# A lower bound that keeps the on-site repulsion, by freezing one spin at a time: 5 electrons in 5 orbitals of CH₃CH₂···F···SiH₃ with F 1.43 Å from C2 and 2.88 Å from Si

The reacting complex CH₃CH₂···F···SiH₃, with F 1.43 Å from C2 and 2.88 Å from Si, in a straight line. Bond lengths in Å: C2–C3 1.52. We keep 5 electrons in 5 atom-centred combinations of ROHF/cc-pVDZ orbitals of the doublet, and freeze the other 38. They are 1 = sp(C2→C3), 2 = sp(C3→C2), 3 = sp(F→C2), 4 = sp(C2→F), 5 = sp(Si). Only the Coulomb integrals (pp|qq) and the larger exchange integrals (pq|pq) are kept, and the mean field of the others is included in h.

H = Σ h_pq E_pq + ½ Σ (pq|rs) (E_pq E_rs − δ_qr E_ps), where E_pq = a†_p↑ a_q↑ + a†_p↓ a_q↓. It is defined by these rounded integrals, in units of 5 millihartree, with h_pq = h_qp and (pq|rs) = (qp|rs) = (rs|pq). Any others are zero.
h11 = −403, h22 = −332, h33 = −515, h44 = −410, h55 = −193, h12 = −85, h13 = −13, h14 = −9, h23 = −6, h24 = −6, h34 = −85, h35 = 10, h45 = −3
(11|11) = 163, (11|22) = 99, (11|33) = 77, (11|44) = 126, (11|55) = 27, (22|22) = 157, (22|33) = 53, (22|44) = 73, (22|55) = 24, (33|33) = 228, (33|44) = 104, (33|55) = 43, (44|44) = 146, (44|55) = 31, (55|55) = 84
(14|14) = 12

Proved bounds are rounded outwards, gaps and percentages come from the printed bounds, and a number after “at most” is rounded up. Means, estimates and other approximate numbers below are rounded one at a time, so a list of them can miss its exact total in the last digit, and one that shows as zero may just be small.

The aim is to bound the lowest energy E of 5 electrons from below, by an argument whose matrices have only one row for each orbital. Write n1 = E_11, T12 = E_12 + E_21 and so on, and |A|² = A†A.

## A trial state

For an upper bound use a Gutzwiller state ψ. Start from the determinant with these molecular orbitals, given as unnormalized combinations of orbitals 1 to 5:
two electrons in each of (42, 50, 0, 1, 0) and (1, −1, 50, 28, −2)
one up electron in (0, 0, 0, 2, 25)
Expand it in occupations of the original orbitals, and multiply each term by g_p for every doubly occupied p, with g = (1, 0.7, 0.8, 0.85, 0.9).
Summing exactly over its 81 determinants gives, for the occupations and the main hops,
⟨n1⟩ ≈ 1.00, ⟨n2⟩ ≈ 1.00, ⟨n3⟩ ≈ 1.42, ⟨n4⟩ ≈ 0.58, ⟨n5⟩ ≈ 1.00, ⟨T12⟩ ≈ 1.97, ⟨T13⟩ ≈ 0.04, ⟨T14⟩ ≈ 0.07, ⟨T34⟩ ≈ 1.78, ⟨T35⟩ ≈ −0.13
The one-electron part of H has the mean −2218.858 and the repulsion 717.074, both rounded up, so E ≤ −1501.78.

## Dropping the fluctuations

Measure the charges from round values near their means, δn = n − (1, 1, 1.4, 0.6, 1), and let W = ½ Σ (pp|qq) δn_p δn_q, summed over all p and q. Each exchange integral contributes ½ (pq|pq)(T_pq² − n_p − n_q) to H. Centre its square in the same way, and let
X = 6(T14 − 0.1)²
Then
H − W − X = −1069.34 − 18.1 n1 − 12.5 n2 − 74.4 n3 − 25.8 n4 − 21.2 n5 − 85 T12 − 13 T13 − 7.8 T14 − 6 T23 − 6 T24 − 85 T34 + 10 T35 − 3 T45
Call the matrix of this one-electron operator F. Its eigenvalues, rounded down and checked exactly, are −145.12, −94.17, −22.04, 39.35 and 69.96. The Coulomb matrix (pp|qq) is positive definite, so dropping W and X and filling the lowest levels gives Onsager's bound, E ≥ −1069.34 − 2·145.12 − 2·94.17 − 22.04 = −1569.96.

That is about 68.18 below the upper bound, and ⟨W⟩ in ψ accounts for 54.70 of it, because hopping keeps the charges fluctuating:
⟨δn1²⟩ ≈ 0.41, ⟨δn2²⟩ ≈ 0.41, ⟨δn3²⟩ ≈ 0.35, ⟨δn4²⟩ ≈ 0.35, ⟨δn5²⟩ ≈ 0.01

## How much on-site repulsion can be kept

The next argument can handle on-site terms ½ u_p δn_p², so take as much of them out of W as leaves the rest a sum of squares. Then Σ u_p c_p² can't exceed Σ (pp|qq) c_p c_q for any charges c that add up to zero. The tightest limits from moving one charge between two orbitals, along with the tightest for each orbital, are
u1 + u2 ≤ 122, u1 + u4 ≤ 57, u2 + u4 ≤ 157, u3 + u4 ≤ 166, u4 + u5 ≤ 168
W is smallest on a pattern of charges near c = (−4, 1, −1, 4, 0), which gives the limit 16 u1 + u2 + u3 + 16 u4 ≤ 767.
Each unit of u_p gains about ½ ⟨δn_p²⟩, and the estimates here use unrounded values. Equal values can go up to about 22.2, for an estimated gain of 17.0. By this estimate, it is better to spend where the fluctuation is largest for its coefficient in these limits. Within the limits from every possible c, we maximize a weighted sum of the √(u_p + ū), where ū is the limit for equal values. We try weighting by the fluctuations, and then by how fast each u_p raises the next argument's bound, and keep the u with the higher bound. Tuning numerically gives
u = (10, 80, 122, 6, 72), with an estimated gain of 41.3.
With these values, the rest of W is smallest on a pattern of charges near c = (−2, 2, 0, 1, −1), which gives the limit 4 u1 + 4 u2 + u4 + u5 ≤ 456.
The δn add up to zero, so eliminate δn5 from W′ = W − ½ Σ u_p δn_p² and complete the square in each of the others in turn. The weights are about 56, 4.3, 5.6 and 2.0, all positive, so W′ ≥ 0, and dropping it leaves a Hubbard model.

## Freezing one spin at a time

Let z_p = n_p − 1 and s_pσ = 2 a†_pσ a_pσ − 1, which is ±1. Then ½ u_p z_p² = Δ_p (1 + s_p↑ s_p↓), with Δ = u/4. Following Langer and Mattis, give half of this interaction to each spin. The up electrons then move in a potential ±Δ_p that the down electrons set:
K↑ = Σ M_pq (a†_p↑ a_q↑ − ½ δ_pq), with M_pq = f_pq + δ_pq Δ_p s_p↓,
and likewise for K↓. Off the diagonal, f = F. On it, f_pp = F_pp − u_p z̄_p − μ − v_p, where z̄ = z − δn is roughly the mean of z, and μ is a chemical potential, which is tuned, and usually puts zero between the filled and empty eigenvalues of f, or near a half-filled one. The terms v_p z_p are held back to cancel ones that the squares will produce, so v is adjusted to match those, both before and after the squares are rounded. Take
Δ = (2.5, 20, 30.5, 1.5, 18)
z̄ = (0, 0, 0.4, −0.4, 0)
μ = −24
v = (0, 0.5, −13.5, 0.6, 1.2)
Then f has the diagonal (5.9, 11, −85.7, 0, 1.6). The constant gains tr F + Σ Δ + ½ Σ u z̄² + μ Σ z, and becomes −1069.34 − 152 + 72.5 + 10.24 = −1138.6. So
H ≥ K↑ + K↓ − 1138.6 + 0.5 z2 − 13.5 z3 + 0.6 z4 + 1.2 z5

For two vectors χ and φ, let C = Σ χ_p a_p↑ and B = Σ (Mφ)_p a_p↑. The s_p↓ commute with every a_q↑, so B†B + BB† is just |Mφ|², and the terms with six fermion operators cancel between these two squares:
|wC + B|² + |wC† − B†|² = w² |χ|² + |Mφ|² + w ([C†, B] + [B†, C])
If the χ and φ run over dual bases, the commutators add up to 4K↑. Since s² = 1, |Mφ|² = φ·Qφ + 2 Σ Δ_p φ_p (fφ)_p s_p↓, where Q = f² + Δ². So, dividing by 4w and adding the two spins,
K↑ + K↓ ≥ −Σ (w |χ|² + φ·Qφ/w)/2 − Σ r_p z_p, with r_p = Δ_p Σ φ_p (fφ)_p/w,
where the unlabelled sums run over the basis, and each member has its own w > 0. Call the first sum the cost. The lower triangle of Q, rounded, is
1: 7496
2: −1312, 7818
3: 2210, 2063, 15805
4: 1569, 1107, 7392, 7333
5: −107, −42, −586, −855, 436

## Choosing the basis

The simplest choice makes χ = φ each orbital in turn, with w = √Q_pp. The cost is then about 86.6 + 88.4 + 125.7 + 85.6 + 20.9 = 407.2, which would give about −1545.8 if the terms in z still cancelled. That wastes the off-diagonal part of Q. Replacing the basis vector φ⁽ᵏ⁾ by φ⁽ᵏ⁾ − x φ⁽ʲ⁾, and χ⁽ʲ⁾ by χ⁽ʲ⁾ + x χ⁽ᵏ⁾, keeps the bases dual. To second order it is best at x = Q_jk/(w_j (w_j + w_k)), where it gains Q_jk²/(2 w_j w_k (w_j + w_k)). These are the pairs with a Q_jk that is not rounded to zero, or the twelve largest if there are more, worked out from the unrounded Q.

| j, k | x | estimated gain |
| --- | --- | --- |
| 1, 2 | −0.09 | 0.64 |
| 1, 3 | 0.12 | 1.06 |
| 1, 4 | 0.11 | 0.96 |
| 1, 5 | −0.01 | 0.03 |
| 2, 3 | 0.11 | 0.89 |
| 2, 4 | 0.07 | 0.46 |
| 2, 5 | 0.00 | 0.00 |
| 3, 4 | 0.28 | 12.01 |
| 3, 5 | −0.03 | 0.45 |
| 4, 5 | −0.09 | 1.92 |

No basis can bring the cost below the trace of √Q, which is about 387.3. That is reached when Σ w χχᵀ = √Q, so take the χ from completing squares in √Q, which to first order gives the x above. We choose the basis before the last adjustment of v, and so with a Q slightly different from the one shown. The dual vectors φ form a triangular matrix. Round it to one decimal, move entries below its diagonal by 0.1 where that lowers the cost, and drop those that gain almost nothing. The χ are then the exact duals of the φ, and are shown rounded. Each w is near √(φ·Qφ/|χ|²), and each cost (w |χ|² + φ·Qφ/w)/2 is rounded up.

| φ | χ | φ·Qφ | w | cost |
| --- | --- | --- | --- | --- |
| (1, 0, 0, 0, 0) | (1, −0.1, 0.09, 0.127, −0.013) | 7496 | 85 | 88.06 |
| (0.1, 1, 0, 0, 0) | (0, 1, 0.1, 0.03, 0) | 7630.6 | 87 | 87.83 |
| (−0.1, −0.1, 1, 0, 0) | (0, 0, 1, 0.3, −0.03) | 15077 | 118 | 128.25 |
| (−0.1, 0, −0.3, 1, 0) | (0, 0, 0, 1, −0.1) | 4214 | 65 | 65.25 |
| (0, 0, 0, 0.1, 1) | (0, 0, 0, 0, 1) | 338 | 18 | 18.39 |

They give r ≈ (−0.041, 0.551, −13.497, 0.581, 1.300). Since |z_p| ≤ 1, what is left of Σ (v_p − r_p) z_p is at least −0.22. Hence
E ≥ −1138.6 − 88.06 − 87.83 − 128.25 − 65.25 − 18.39 − 0.22 = −1526.6
which closes 64% of the gap between Onsager's bound and the upper bound.

## Where the slack is

The lower bound is at most 24.82 below the upper bound. Evaluating each nonnegative part in ψ shows where that slack lies.

| part | slack |
| --- | --- |
| W′, the repulsion that was dropped | 13.44 |
| X, the exchange squares | 6.01 |
| the squares of the first row | 1.05 |
| the squares of the second row | 0.30 |
| the squares of the third row | 2.50 |
| the squares of the fourth row | 0.91 |
| the squares of the fifth row | 0.38 |
| rounding, and the leftover terms in z | 0.23 |

## Result

So −1526.60 ≤ E ≤ −1501.78 is proved for this Hamiltonian. The window is 24.82 wide (about 124 millihartree). Diagonalizing in floating point gives E ≈ −1502.27, which isn't part of the proof.

# The same method for 5 electrons in 5 orbitals of CH₃CH₂···F···SiH₃ with F 1.56 Å from C2 and 2.37 Å from Si

The reacting complex CH₃CH₂···F···SiH₃, with F 1.56 Å from C2 and 2.37 Å from Si, in a straight line. Bond lengths in Å: C2–C3 1.52. We keep 5 electrons in 5 atom-centred combinations of ROHF/cc-pVDZ orbitals of the doublet, and freeze the other 38. They are 1 = sp(C2→C3), 2 = sp(C3→C2), 3 = sp(F→C2), 4 = sp(C2→F), 5 = sp(Si). Only the Coulomb integrals (pp|qq) and the larger exchange integrals (pq|pq) are kept, and the mean field of the others is included in h.

H = Σ h_pq E_pq + ½ Σ (pq|rs) (E_pq E_rs − δ_qr E_ps), where E_pq = a†_p↑ a_q↑ + a†_p↓ a_q↓. It is defined by these rounded integrals, in units of 5 millihartree, with h_pq = h_qp and (pq|rs) = (qp|rs) = (rs|pq). Any others are zero.
h11 = −400, h22 = −330, h33 = −491, h44 = −399, h55 = −203, h12 = −85, h13 = −11, h14 = −10, h23 = −5, h24 = −3, h34 = −63, h35 = 19, h45 = −3
(11|11) = 162, (11|22) = 99, (11|33) = 70, (11|44) = 125, (11|55) = 30, (22|22) = 157, (22|33) = 50, (22|44) = 73, (22|55) = 26, (33|33) = 214, (33|44) = 94, (33|55) = 53, (44|44) = 142, (44|55) = 33, (55|55) = 82
(14|14) = 12

The aim is to bound the lowest energy E of 5 electrons from below, by an argument whose matrices have only one row for each orbital.

## A trial state

For an upper bound use a Gutzwiller state ψ. Start from the determinant with these molecular orbitals, given as unnormalized combinations of orbitals 1 to 5:
two electrons in each of (17, 20, 0, 0, 0) and (0, −1, 20, 11, −3)
one up electron in (0, 0, 1, 5, 20)
Expand it in occupations of the original orbitals, and multiply each term by g_p for every doubly occupied p, with g = (1, 0.7, 0.8, 0.7, 0.55).
Summing exactly over its 63 determinants gives, for the occupations and the main hops,
⟨n1⟩ ≈ 1.01, ⟨n2⟩ ≈ 0.99, ⟨n3⟩ ≈ 1.45, ⟨n4⟩ ≈ 0.57, ⟨n5⟩ ≈ 0.98, ⟨T12⟩ ≈ 1.97, ⟨T13⟩ ≈ 0.07, ⟨T14⟩ ≈ 0.04, ⟨T34⟩ ≈ 1.71, ⟨T35⟩ ≈ −0.32
The one-electron part of H has the mean −2151.218 and the repulsion 715.033, both rounded up, so E ≤ −1436.18.

## Dropping the fluctuations

Measure the charges from round values near their means, δn = n − (1, 1, 1.4, 0.6, 1), and let W = ½ Σ (pp|qq) δn_p δn_q, summed over all p and q. Each exchange integral contributes ½ (pq|pq)(T_pq² − n_p − n_q) to H. Centre its square in the same way, and let
X = 6 T14²
Then
H − W − X = −1050.54 − 23 n1 − 12.7 n2 − 69 n3 − 28.2 n4 − 12 n5 − 85 T12 − 11 T13 − 10 T14 − 5 T23 − 3 T24 − 63 T34 + 19 T35 − 3 T45
Its eigenvalues, rounded down and checked exactly, are −126.06, −93.81, −15.66, 23.07 and 67.54. The Coulomb matrix (pp|qq) is positive definite, so dropping W and X and filling the lowest levels gives Onsager's bound, E ≥ −1050.54 − 2·126.06 − 2·93.81 − 15.66 = −1505.94.

That is about 69.76 below the upper bound, and ⟨W⟩ in ψ accounts for 54.01 of it, because hopping keeps the charges fluctuating:
⟨δn1²⟩ ≈ 0.41, ⟨δn2²⟩ ≈ 0.41, ⟨δn3²⟩ ≈ 0.33, ⟨δn4²⟩ ≈ 0.33, ⟨δn5²⟩ ≈ 0.03

## How much on-site repulsion can be kept

The next argument can handle on-site terms ½ u_p δn_p², so take as much of them out of W as leaves the rest a sum of squares. Then Σ u_p c_p² can't exceed Σ (pp|qq) c_p c_q for any charges c that add up to zero. The tightest limits from moving one charge between two orbitals, along with the tightest for each orbital, are
u1 + u2 ≤ 121, u1 + u4 ≤ 54, u2 + u4 ≤ 153, u3 + u4 ≤ 168, u4 + u5 ≤ 158
W is smallest on a pattern of charges near c = (−4, 1, −1, 4, 0), which gives the limit 16 u1 + u2 + u3 + 16 u4 ≤ 735.
Equal values can go up to about 21.4, for an estimated gain of 16.2. Tuning numerically gives
u = (8, 84, 108, 10, 56), with an estimated gain of 39.2.
With these values, the rest of W is smallest on a pattern of charges near c = (0, 2, 3, −2, −3), which gives the limit 4 u2 + 9 u3 + 4 u4 + 9 u5 ≤ 1878.
The δn add up to zero, so eliminate δn5 from W′ = W − ½ Σ u_p δn_p² and complete the square in each of the others in turn. The weights are about 60, 3.7, 4.8 and 1.6, all positive, so W′ ≥ 0, and dropping it leaves a Hubbard model.

## Freezing one spin at a time

Take
Δ = (2, 21, 27, 2.5, 14)
z̄ = (0, 0, 0.4, −0.4, 0)
μ = −20
v = (−0.1, 1.5, −13.4, 0.7, 3.3)
Then f has the diagonal (−2.9, 5.8, −78.8, −4.9, 4.7). The constant gains tr F + Σ Δ + ½ Σ u z̄² + μ Σ z, and becomes −1050.54 − 144.9 + 66.5 + 9.44 = −1119.5. So
H ≥ K↑ + K↓ − 1119.5 − 0.1 z1 + 1.5 z2 − 13.4 z3 + 0.7 z4 + 3.3 z5

The lower triangle of Q, rounded, is
1: 7458
2: −162, 7734
3: 1954, 1489, 11414
4: 1026, 1162, 5341, 4117
5: −179, −86, −1219, −1196, 588

## Choosing the basis

The simplest choice makes χ = φ each orbital in turn, with w = √Q_pp. The cost is then about 86.4 + 87.9 + 106.8 + 64.2 + 24.3 = 369.6, which would give about −1489.1 if the terms in z still cancelled. That wastes the off-diagonal part of Q. These are the pairs with a Q_jk that is not rounded to zero, or the twelve largest if there are more, worked out from the unrounded Q.

| j, k | x | estimated gain |
| --- | --- | --- |
| 1, 2 | −0.01 | 0.01 |
| 1, 3 | 0.12 | 1.07 |
| 1, 4 | 0.08 | 0.63 |
| 1, 5 | −0.02 | 0.07 |
| 2, 3 | 0.09 | 0.61 |
| 2, 4 | 0.09 | 0.79 |
| 2, 5 | −0.01 | 0.02 |
| 3, 4 | 0.29 | 12.17 |
| 3, 5 | −0.09 | 2.19 |
| 4, 5 | −0.21 | 5.20 |

No basis can bring the cost below the trace of √Q, which is about 344.4. That is reached when Σ w χχᵀ = √Q, so take the χ from completing squares in √Q, which to first order gives the x above.

| φ | χ | φ·Qφ | w | cost |
| --- | --- | --- | --- | --- |
| (1, 0, 0, 0, 0) | (1, 0, 0.1, 0.03, −0.01) | 7458 | 86 | 86.84 |
| (0, 1, 0, 0, 0) | (0, 1, 0.1, 0.13, −0.026) | 7734 | 87 | 89.15 |
| (−0.1, −0.1, 1, 0, 0) | (0, 0, 1, 0.3, −0.06) | 10875 | 100 | 109.06 |
| (0, −0.1, −0.3, 1, 0) | (0, 0, 0, 1, −0.2) | 1874.1 | 42 | 44.16 |
| (0, 0, 0, 0.2, 1) | (0, 0, 0, 0, 1) | 274.2 | 17 | 16.57 |

They give r ≈ (−0.06, 1.44, −13.35, 0.73, 3.38). Since |z_p| ≤ 1, what is left of Σ (v_p − r_p) z_p is at least −0.26. Hence
E ≥ −1119.5 − 86.84 − 89.15 − 109.06 − 44.16 − 16.57 − 0.26 = −1465.54
which closes 58% of the gap between Onsager's bound and the upper bound.

## Where the slack is

The lower bound is at most 29.36 below the upper bound.

| part | slack |
| --- | --- |
| W′, the repulsion that was dropped | 14.83 |
| X, the exchange squares | 6.04 |
| the squares of the first row | 1.10 |
| the squares of the second row | 0.55 |
| the squares of the third row | 2.95 |
| the squares of the fourth row | 1.61 |
| the squares of the fifth row | 1.99 |
| rounding, and the leftover terms in z | 0.28 |
| rounding of the total and of the rows above | 0.01 |

## Result

So −1465.54 ≤ E ≤ −1436.18 is proved for this Hamiltonian. The window is 29.36 wide (about 147 millihartree). Diagonalizing in floating point gives E ≈ −1436.84, which isn't part of the proof.

# The same method for 5 electrons in 5 orbitals of CH₃CH₂···F···SiH₃ with F 1.74 Å from C2 and 2.09 Å from Si

The reacting complex CH₃CH₂···F···SiH₃, with F 1.74 Å from C2 and 2.09 Å from Si, in a straight line. Bond lengths in Å: C2–C3 1.52. We keep 5 electrons in 5 atom-centred combinations of ROHF/cc-pVDZ orbitals of the doublet, and freeze the other 38. They are 1 = sp(C2→C3), 2 = sp(C3→C2), 3 = p(F→C2), 4 = sp(C2→F), 5 = sp(Si). Only the Coulomb integrals (pp|qq) and the larger exchange integrals (pq|pq) are kept, and the mean field of the others is included in h.

H = Σ h_pq E_pq + ½ Σ (pq|rs) (E_pq E_rs − δ_qr E_ps), where E_pq = a†_p↑ a_q↑ + a†_p↓ a_q↓. It is defined by these rounded integrals, in units of 5 millihartree, with h_pq = h_qp and (pq|rs) = (qp|rs) = (rs|pq). Any others are zero.
h11 = −392, h22 = −327, h33 = −451, h44 = −377, h55 = −208, h12 = −85, h13 = −8, h14 = −10, h23 = −4, h34 = −40, h35 = 26, h45 = −4
(11|11) = 162, (11|22) = 99, (11|33) = 61, (11|44) = 122, (11|55) = 31, (22|22) = 157, (22|33) = 45, (22|44) = 72, (22|55) = 27, (33|33) = 194, (33|44) = 79, (33|55) = 62, (44|44) = 133, (44|55) = 34, (55|55) = 78
(14|14) = 12

The aim is to bound the lowest energy E of 5 electrons from below, by an argument whose matrices have only one row for each orbital.

## A trial state

For an upper bound use a Gutzwiller state ψ. Start from the determinant with these molecular orbitals, given as unnormalized combinations of orbitals 1 to 5:
two electrons in each of (17, 20, 0, 1, 1) and (0, −1, 20, 10, −7)
one up electron in (0, −1, 0, 13, 20)
Expand it in occupations of the original orbitals, and multiply each term by g_p for every doubly occupied p, with g = (1, 0.7, 0.85, 0.55, 0.55).
Summing exactly over its 100 determinants gives, for the occupations and the main hops,
⟨n1⟩ ≈ 1.01, ⟨n2⟩ ≈ 0.99, ⟨n3⟩ ≈ 1.49, ⟨n4⟩ ≈ 0.65, ⟨n5⟩ ≈ 0.86, ⟨T12⟩ ≈ 1.96, ⟨T14⟩ ≈ 0.10, ⟨T34⟩ ≈ 1.42, ⟨T35⟩ ≈ −0.87
The one-electron part of H has the mean −2064.77 and the repulsion 711.88, both rounded up, so E ≤ −1352.89.

## Dropping the fluctuations

Measure the charges from round values near their means, δn = n − (1, 1, 1.5, 0.6, 0.9), and let W = ½ Σ (pp|qq) δn_p δn_q, summed over all p and q. Each exchange integral contributes ½ (pq|pq)(T_pq² − n_p − n_q) to H. Centre its square in the same way, and let
X = 6(T14 − 0.1)²
Then
H − W − X = −1033.1 − 25.4 n1 − 14.5 n2 − 47.8 n3 − 26.6 n4 − 5.4 n5 − 85 T12 − 8 T13 − 8.8 T14 − 4 T23 − 40 T34 + 26 T35 − 4 T45
Its eigenvalues, rounded down and checked exactly, are −109.33, −79.13, −17.15, 20.28 and 65.61. The Coulomb matrix (pp|qq) is positive definite, so dropping W and X and filling the lowest levels gives Onsager's bound, E ≥ −1033.1 − 2·109.33 − 2·79.13 − 17.15 = −1427.17.

That is about 74.28 below the upper bound, and ⟨W⟩ in ψ accounts for 56.44 of it, because hopping keeps the charges fluctuating:
⟨δn1²⟩ ≈ 0.41, ⟨δn2²⟩ ≈ 0.41, ⟨δn3²⟩ ≈ 0.31, ⟨δn4²⟩ ≈ 0.30, ⟨δn5²⟩ ≈ 0.18

## How much on-site repulsion can be kept

The next argument can handle on-site terms ½ u_p δn_p², so take as much of them out of W as leaves the rest a sum of squares. Then Σ u_p c_p² can't exceed Σ (pp|qq) c_p c_q for any charges c that add up to zero. The tightest limits from moving one charge between two orbitals, along with the tightest for each orbital, are
u1 + u2 ≤ 121, u1 + u4 ≤ 51, u2 + u4 ≤ 146, u3 + u5 ≤ 148, u4 + u5 ≤ 143
W is smallest on a pattern of charges near c = (−4, 1, −1, 4, 0), which gives the limit 16 u1 + u2 + u3 + 16 u4 ≤ 717.
Equal values can go up to about 20.6, for an estimated gain of 16.7. Tuning numerically gives
u = (12, 84, 90, 14, 40), with an estimated gain of 39.5.
With these values, the rest of W is smallest on a pattern of charges near c = (2, −1, 1, −2, 0), which gives the limit 4 u1 + u2 + u3 + 4 u4 ≤ 285.
The δn add up to zero, so eliminate δn5 from W′ = W − ½ Σ u_p δn_p² and complete the square in each of the others in turn. The weights are about 63, 3.7, 2.5 and 0.50, all positive, so W′ ≥ 0, and dropping it leaves a Hubbard model.

## Freezing one spin at a time

Take
Δ = (3, 21, 22.5, 3.5, 10)
z̄ = (0, 0, 0.5, −0.4, −0.1)
μ = −19
v = (−0.2, 0.8, −12.6, 1.1, 4.8)
Then f has the diagonal (−6.2, 3.7, −61.2, −3.1, 12.8). The constant gains tr F + Σ Δ + ½ Σ u z̄² + μ Σ z, and becomes −1033.1 − 119.7 + 60 + 12.57 = −1080.23. So
H ≥ K↑ + K↓ − 1080.23 − 0.2 z1 + 0.8 z2 − 12.6 z3 + 1.1 z4 + 4.8 z5

The lower triangle of Q, rounded, is
1: 7414
2: 245, 7696
3: 1231, 910, 6608
4: 402, 908, 2538, 1715
5: −173, −104, −1098, −1079, 956

## Choosing the basis

The simplest choice makes χ = φ each orbital in turn, with w = √Q_pp. The cost is then about 86.1 + 87.7 + 81.3 + 41.4 + 30.9 = 327.4, which would give about −1407.6 if the terms in z still cancelled. That wastes the off-diagonal part of Q. These are the pairs with a Q_jk that is not rounded to zero, or the twelve largest if there are more, worked out from the unrounded Q.

| j, k | x | estimated gain |
| --- | --- | --- |
| 1, 2 | 0.02 | 0.02 |
| 1, 3 | 0.09 | 0.65 |
| 1, 4 | 0.04 | 0.18 |
| 1, 5 | −0.02 | 0.05 |
| 2, 3 | 0.06 | 0.34 |
| 2, 4 | 0.08 | 0.88 |
| 2, 5 | −0.01 | 0.02 |
| 3, 4 | 0.25 | 7.80 |
| 3, 5 | −0.12 | 2.14 |
| 4, 5 | −0.36 | 6.28 |

No basis can bring the cost below the trace of √Q, which is about 305.2. That is reached when Σ w χχᵀ = √Q, so take the χ from completing squares in √Q, which to first order gives the x above.

| φ | χ | φ·Qφ | w | cost |
| --- | --- | --- | --- | --- |
| (1, 0, 0, 0, 0) | (1, 0, 0.1, 0.03, −0.01) | 7414 | 86 | 86.58 |
| (0, 1, 0, 0, 0) | (0, 1, 0, 0.1, −0.06) | 7695.7 | 87 | 88.32 |
| (−0.1, 0, 1, 0, 0) | (0, 0, 1, 0.3, −0.08) | 6436 | 77 | 84.01 |
| (0, −0.1, −0.3, 1, 0) | (0, 0, 0, 1, −0.6) | 736.9 | 23 | 31.66 |
| (0, 0, −0.1, 0.6, 1) | (0, 0, 0, 0, 1) | 260 | 16 | 16.13 |

They give r ≈ (−0.19, 0.82, −12.56, 1.11, 4.88). Since |z_p| ≤ 1, what is left of Σ (v_p − r_p) z_p is at least −0.16. Hence
E ≥ −1080.23 − 86.58 − 88.32 − 84.01 − 31.66 − 16.13 − 0.16 = −1387.09
which closes 54% of the gap between Onsager's bound and the upper bound.

## Where the slack is

The lower bound is at most 34.20 below the upper bound.

| part | slack |
| --- | --- |
| W′, the repulsion that was dropped | 16.95 |
| X, the exchange squares | 6.01 |
| the squares of the first row | 1.07 |
| the squares of the second row | 0.53 |
| the squares of the third row | 3.80 |
| the squares of the fourth row | 1.66 |
| the squares of the fifth row | 3.99 |
| rounding, and the leftover terms in z | 0.17 |
| rounding of the total and of the rows above | 0.02 |

## Result

So −1387.09 ≤ E ≤ −1352.89 is proved for this Hamiltonian. The window is 34.20 wide (about 171 millihartree). Diagonalizing in floating point gives E ≈ −1353.75, which isn't part of the proof.